Consistent marginals for the spin-½ Heisenberg J₁–J₃ chain

Each site n ∈ ℤ has a spin Sₙ of length ½ (ħ = 1), and

H = Σₙ [−Sₙ·Sₙ₊₁ + Sₙ·Sₙ₊₃].

Bound the ground-state energy per site, e, by requiring a cluster's density matrix to look translation invariant.

Gaps and percentages come from the printed, rounded numbers, unless stated otherwise.

On S₁…S₇, sharing each term equally among its copies gives

K = −(1/6) (S₁·S₂ + S₂·S₃ + S₃·S₄ + S₄·S₅ + S₅·S₆ + S₆·S₇) + (1/4) (S₁·S₄ + S₂·S₅ + S₃·S₆ + S₄·S₇),

whose translates add up to H. The sectors of K begin at −0.6961 for total spin ½ (14 multiplets), −0.493 for 3/2 (14), −0.279 for 5/2 (6) and 0 for 7/2 (1). So e ≥ −0.697 (bounds are verified and rounded outwards). Averaged over translations, the true state has the same reduced density matrix (marginal) on S₁…S₆ and S₂…S₇, and minimizing ⟨K⟩ under that condition raises the bound to −0.594. To see what matters, each row below requires one more operator to have the same mean on all its copies in the cluster. Each was picked for its gain and simplicity, from up to 13 tried at that step.

operator | copies' means in the previous optimal density matrix | e ≥ | part of the full gain so far | lost if only this row is dropped (from unrounded values)
Sₙ·Sₙ₊₃ | −0.48, −0.69, −0.69, −0.48 | −0.619 | 76% | 83%
Sₙ·Sₙ₊₁ | 0.13, 0.19, 0.07, 0.07, 0.19, 0.13 | −0.612 | 83% | 12%
Sₙ·Sₙ₊₂ | −0.165, −0.090, −0.133, −0.090, −0.165 | −0.600 | 94% | 12%
(Sₙ·Sₙ₊₂)(Sₙ₊₁·Sₙ₊₄) | 0.074, 0.104, 0.060 | −0.599 | 95% | 2%

The multipliers of these conditions add terms that cancel between translates. Rounded, they give the certificate

K′ = −0.1 S₂·S₃ − 0.45 S₃·S₄ − 0.4 S₄·S₅ − 0.05 S₅·S₆ + 0.5 S₁·S₄ + 0.5 S₄·S₇ − 0.1 S₁·S₃ + 0.15 S₂·S₄ + 0.1 S₄·S₆ − 0.15 S₅·S₇ + 0.05 (S₁·S₃)(S₂·S₅) + 0.05 (S₂·S₄)(S₃·S₆) − 0.1 (S₃·S₅)(S₄·S₇).

The sectors of K′ begin at −0.601 for total spin ½, −0.604 for 3/2, −0.581 for 5/2 and 0 for 7/2. So e ≥ −0.604. The last row's −0.599 uses the multipliers before rounding, and the full −0.594 uses all the conditions, in separate certificates.

Matrix-product states of bond dimension χ give e ≤ −0.421 (χ = 2), −0.491 (χ = 4), −0.521 (χ = 8), −0.526 (χ = 16) and −0.530 (χ = 32). The best product state found has −0.385, so the correlation energy is about 0.145. The table's three lower bounds impose no condition, equal means for the terms of H, and equal marginals. The gap from the third to −0.530 is given relative to the correlation energy.

cluster | states | no condition | terms of H | marginals | gap | time
S₁…S₄ | 16 | −0.854 | −0.815 | −0.815 | 197% | 0.02 s
S₁…S₅ | 32 | −0.810 | −0.810 | −0.810 | 193% | 0.03 s
S₁…S₆ | 64 | −0.815 | −0.810 | −0.810 | 193% | 0.04 s
S₁…S₇ | 128 | −0.697 | −0.612 | −0.594 | 44% | 0.05 s
S₁…S₈ | 256 | −0.642 | −0.598 | −0.584 | 37% | 0.1 s
S₁…S₉ | 512 | −0.603 | −0.590 | −0.582 | 36% | 0.3 s
S₁…S₁₀ | 1024 | −0.606 | −0.586 | −0.580 | 34% | 4 s

Hence −0.580 ≤ e ≤ −0.530. The lower bound comes from the marginals on S₁…S₁₀, by a separate certificate that is not printed. On S₁…S₁₀, operators outside H close 11% of the gap left at −0.586.

uncertified mean | optimum on 7 spins | on 10 | trial state
Sₙ·Sₙ₊₁ | 0.127 | 0.112 | 0.119
Sₙ·Sₙ₊₃ | −0.467 | −0.467 | −0.412
Sₙ·Sₙ₊₂ | −0.115 | −0.118 | −0.109
(Sₙ·Sₙ₊₂)(Sₙ₊₁·Sₙ₊₄) | 0.061 | 0.064 | 0.051

The optimum has entropy 2.70 bits on S₁…S₇ but 3.00 on S₁…S₆, a drop that no translation-invariant state can have. On S₁…S₁₀ the drop is 0.86 bits.

With coefficient g on O = Sₙ·Sₙ₊₃, equal marginals within S₁…S₈ and freshly optimized trial states with χ ≤ 16 give:

g | e ≥ | e ≤ | product state | gap | ⟨O⟩ at the optimum | in the trial state
0.25 | −0.259 | −0.241 | −0.223 | 100% | −0.311 | −0.285
0.5 | −0.357 | −0.327 | −0.269 | 52% | −0.437 | −0.385
1 | −0.584 | −0.526 | −0.385 | 41% | −0.466 | −0.408
1.5 | −0.820 | −0.733 | −0.507 | 38% | −0.477 | −0.417
2 | −1.060 | −0.943 | −0.630 | 37% | −0.483 | −0.422